Exactly solvable pieces for the SU(3) Heisenberg model on a modulated square lattice, J = (2/3, 1/4, 2/3, 1)

SU(3) spins, each with three colours, sit on an infinite square lattice with a periodic pattern of couplings. Its 2D cell has eight sites (A1 to A4, B1 to B4), and B3(1,0) is B3 shifted by (1,0) cells. Each cell's 16 bonds form four classes of equivalent bonds:
class 1, J₁ = 2/3: A1–B1, A2–B2, A3–B4, A4–B3 (making dimers)
class 2, J₂ = 1/4: B1–B3(1,0), B1–B4(1,−1), B2–B3, B2–B4(0,−1) (making squares)
class 3, J₃ = 2/3: A1–B2, A2–B1, A3–B3, A4–B4 (making dimers)
class 4, J₄ = 1: A1–A3(1,0), A1–A4, A2–A3(1,−1), A2–A4(0,−1) (making squares)
At these couplings classes 1 and 3 are also equivalent to each other, but only symmetries that keep each class are used.
H = Σ J Pᵢⱼ counts each bond once, and Pᵢⱼ swaps two sites' colours. Bound the ground-state energy per site, e.

Decimal bounds are rounded outwards (lower ones down, upper ones up). Gaps and percentages come from the printed numbers.

Let pₖ be the mean of ⟨P⟩ over class k. The classes have 1/2, 1/2, 1/2 and 1/2 bonds per site, so e = (1/3)p₁ + (1/8)p₂ + (1/3)p₃ + (1/2)p₄. An operator inequality on a small piece, averaged over its symmetry copies, constrains p₁, p₂, p₃ and p₄ in any state. Minimizing e under such constraints gives a lower bound. A piece's sites are numbered as listed. The sum C of all swaps within a set equals Σ (column − row) over the boxes of its Young diagram, which has at most three rows, and subsets' diagrams combine by the Littlewood–Richardson rule. Diagrams are given by row lengths, in the order of the C terms.

Single bonds allow −1 ≤ p₁, p₂, p₃, p₄ ≤ 1, so e ≥ −31/24, with the optimum p = (−1, −1, −1, −1).

Stars.
(a) On the three-arm star {B1, A1, A2, B3(1,0)}, P₁₂+P₁₃+P₁₄ = C(1…4) − C(2…4) has minimum −2, at [2,1,1] [2,1] (C = −2, 0), and next −1, at [3,1] [3] (C = 2, 3). Its bonds 1–2 (class 1), 1–4 (class 2) and 1–3 (class 3) give p₁ + p₂ + p₃ ≥ −2, which the last optimum's −3 violates.
(b) On the four-arm star {A1, A4, B1, B2, A3(1,0)}, P₁₂+P₁₃+P₁₄+P₁₅ = C(1…5) − C(2…5) has minimum −2, at [2,2,1] [2,2] (C = −2, 0) and [3,1,1] [3,1] (C = 0, 2), and next −1, at [4,1] [4] (C = 5, 6). Its bonds 1–3 (class 1), 1–4 (class 3) and 1–2, 1–5 (class 4) give p₁ + p₃ + 2p₄ ≥ −2, which the last optimum's −4 violates.
(c) The four-arm star {B1, A1, A2, B3(1,0), B4(1,−1)} has the levels of (b). Its bonds 1–2 (class 1), 1–4, 1–5 (class 2) and 1–3 (class 3) give p₁ + 2p₂ + p₃ ≥ −2, which the last optimum's −4 violates.
By (a), (b) and (c), e = (1/24)(p₁ + p₂ + p₃) + (1/4)(p₁ + p₃ + 2p₄) + (1/24)(p₁ + 2p₂ + p₃) ≥ −1/12 − 1/2 − 1/12 = −2/3, now at p = (−1, 0, −1, 0).

Complete multipartite pieces.
(d) On the square {A1, A2, B1, B2} (opposite corners first), P₁₃+P₁₄+P₂₃+P₂₄ = C(1…4) − C(3,4) − C(1,2) has minimum −2, at [2,1,1] [2] [1,1] (C = −2, 1, −1) and [2,2] [2] [2] (C = 0, 1, 1), up to swapping like groups of sites, and next 0, for example at [2,1,1] [1,1] [1,1] (C = −2, −1, −1). Its bonds 1–3, 2–4 (class 1) and 1–4, 2–3 (class 3) give 2p₁ + 2p₃ ≥ −2, which the last optimum's −4 violates.
By (b), (c) and (d), e = (1/4)(p₁ + p₃ + 2p₄) + (1/16)(p₁ + 2p₂ + p₃) + (1/96)(2p₁ + 2p₃) ≥ −1/2 − 1/8 − 1/48 = −31/48, now at p = (0, −1/2, −1, −1/2).

Trial states give upper bounds.
A group of n sites, antisymmetrized in n colours, has P = −1 inside. Between groups of n and m sites with s colours in common, ⟨P⟩ = s/(nm).
Colour {A1, A3(1,0)} with 1,2, {A2, A4(0,−1)} with 2,3, {B1, B3(1,0)} with 1,3 and {B2, B4(0,−1)} with 1,3, and repeat in every cell. Then p₁ = 1/4, p₂ = (2 × (−1) + 2 × 1/2)/4 = −1/4, p₃ = 1/4 and p₄ = (2 × (−1) + 2 × 1/4)/4 = −3/8, so e ≤ −5/96 < −0.0520.
Colour {A1, A3(1,0), B4(1,0)} with 1,2,3, {A2, B1, A4(0,−1)} with 1,2,3 and {B2, B3} with 1,2, and repeat in every cell. Then p₁ = (−1 + 3 × 1/3)/4 = 0, p₂ = (−1 + 3 × 1/3)/4 = 0, p₃ = (−1 + 3 × 1/3)/4 = 0 and p₄ = (2 × (−1) + 2 × 1/3)/4 = −1/3, so e ≤ −1/6 < −0.1666.
Random colours have e = 31/72, and the second state gains 43/72 on that.

Each row keeps the pieces above it, except in the last column. Gaps run from the exact fractions above to the −1/6 of the second state, relative to that gain.
pieces added | inequalities kept for these pieces (the strongest for each left side) | e ≥ | gap | e ≥ from these and single bonds
single bonds | 8 | −1.2917 | 188% | −1.2917
stars | 15 | −0.6667 | 84% | −0.6667
complete multipartite pieces | 4 | −0.6459 | 80% | −0.6459
The last column also rests on:
  p₁ + p₂ + p₃ + p₄ ≥ −2, from equal weights on the square {A1, B3, A4, B2} (opposite corners first)
  4p₄ ≥ −2, from equal weights on the square {A1, A2(0,1), A4, A3(1,0)} (opposite corners first)
  for complete multipartite pieces, e = (5/48)(2p₁ + 2p₃) + (1/8)(p₁ + p₂ + p₃ + p₄) + (3/32)(4p₄) ≥ −5/24 − 1/4 − 3/16 = −31/48
Of the inequalities kept in all rows together, 13 aren't printed above, as no bound in the table needs them.

So −0.6459 ≤ e ≤ −0.1666. The second state leaves slack 4/3 in (b), 2 in (c) and 2 in (d). Multiplied by 1/4, 1/16 and 1/96, that is 70%, 26% and 4% of the gap of 23/48. With e ≤ −1/6, single bonds and the lettered inequalities force p₄ ≤ 0.459.

With unweighted pieces alone, the bound depends on the number of colours as follows:
colours | inequalities that decide | e ≥
2 | p₁ + p₂ + p₃ ≥ −1 (three-arm star); p₁ + p₃ + 2p₄ ≥ −1 (four-arm star); p₁ + 2p₂ + p₃ ≥ −1 (four-arm star) | −1/3
3 | p₁ + p₃ + 2p₄ ≥ −2 (four-arm star); p₁ + 2p₂ + p₃ ≥ −2 (four-arm star); 2p₁ + 2p₃ ≥ −2 (square) | −31/48
4 | p₁ ≥ −1 (bond); p₃ ≥ −1 (bond); p₁ + p₃ + 2p₄ ≥ −3 (four-arm star); p₁ + 2p₂ + p₃ ≥ −3 (four-arm star) | −47/48
5, 6 or 8 | p₁ ≥ −1 (bond); p₂ ≥ −1 (bond); p₃ ≥ −1 (bond); p₄ ≥ −1 (bond) | −31/24